Barta's rule for hard-core bosons on a graph of seven sites and ten bonds

The bonds ⟨ij⟩ are 1–2, 2–3, 2–4, 2–5, 2–6, 2–7, 4–7, 5–6, 5–7, 6–7. N bosons, at most one to a site, have H = Σ [V nᵢnⱼ + t(bᵢ†bⱼ + bⱼ†bᵢ)]. Does Barta's rule, that E₀ ≥ min Hψ/ψ for positive ψ, apply to the lowest level E₀ of the sector named? Enclose that level.
  N = 5; t = 3 on 2–4, 2–5, 2–6, 5–6 and 2 elsewhere; V = 8 on 2–7, 5–6, −4 on 1–2, 2–3, 4–7 and 4 elsewhere; odd under the site swap (1 3)(5 6) and even under the site swap (1 3)

Bounds are rounded outwards (lower ones down, upper ones up). Percentages come from the rounded numbers as printed.

The amplitudes (with their weights) are ψ₁ on 1111100 (2), ψ₂ on 1110101 (2), ψ₃ on 1101101 (4), ψ₄ on 1011101 (2). Configurations unrelated to these vanish in this sector. The weight w counts the configurations that share an amplitude, up to a sign. H is symmetric for the squared norm Σ wψ², and ⟨H⟩ = Σ wψ(Hψ)/Σ wψ². Now
  (Hψ)₁ = −3ψ₁ + 2ψ₂ + 2ψ₄
  (Hψ)₂ = 2ψ₁ + 5ψ₂ + 3ψ₄
  (Hψ)₃ = 9ψ₃ + 2ψ₄
  (Hψ)₄ = 2ψ₁ + 3ψ₂ + 4ψ₃ − 3ψ₄
The rule needs every off-diagonal element of H to be negative or zero. Around ψ₂ → ψ₁ → ψ₄ → ψ₂ the elements are 2, 2, 3. An odd number are positive, and changing the signs of amplitudes keeps the elements' product. So they cannot all be made negative, and the rule does not apply.

For an upper bound, ψ = (−5, −1, −1, 7) has Hψ = (27, 6, 5, −38) and ⟨H⟩ = (−270 − 12 − 20 − 532)/(50 + 2 + 4 + 98) = −417/77 ≤ −5.4155. Yet (1, 3, 3, 2) goes to (7, 23, 31, 17), from which the rule would give the false E₀ ≥ 7.

Making every off-diagonal element negative can only lower E₀, as replacing ψ by |ψ| shows, and then the rule holds. That matrix maps (6, 3, 1, 7) to (−38, −18, −5, −46), so E₀ ≥ −46/7 ≥ −6.5715. Completing squares keeps the signs:
  ⟨ψ|H + 11/2|ψ⟩ = (2/29)(29ψ₃ + 4ψ₄)² + (1/5)(5ψ₁ + 4ψ₂ + 4ψ₄)² + (1/445)(89ψ₂ + 14ψ₄)² + (661/2581)ψ₄² ≥ 0,
so E₀ ≥ −11/2.

Hence −5.5 ≤ E₀ ≤ −5.4155, a gap of 1.6% of the trial energy's depth below the best unsymmetrized configuration (at 0). Numerically (uncertified) E₀ ≈ −5.4166, so the lower bound has 99% of the slack.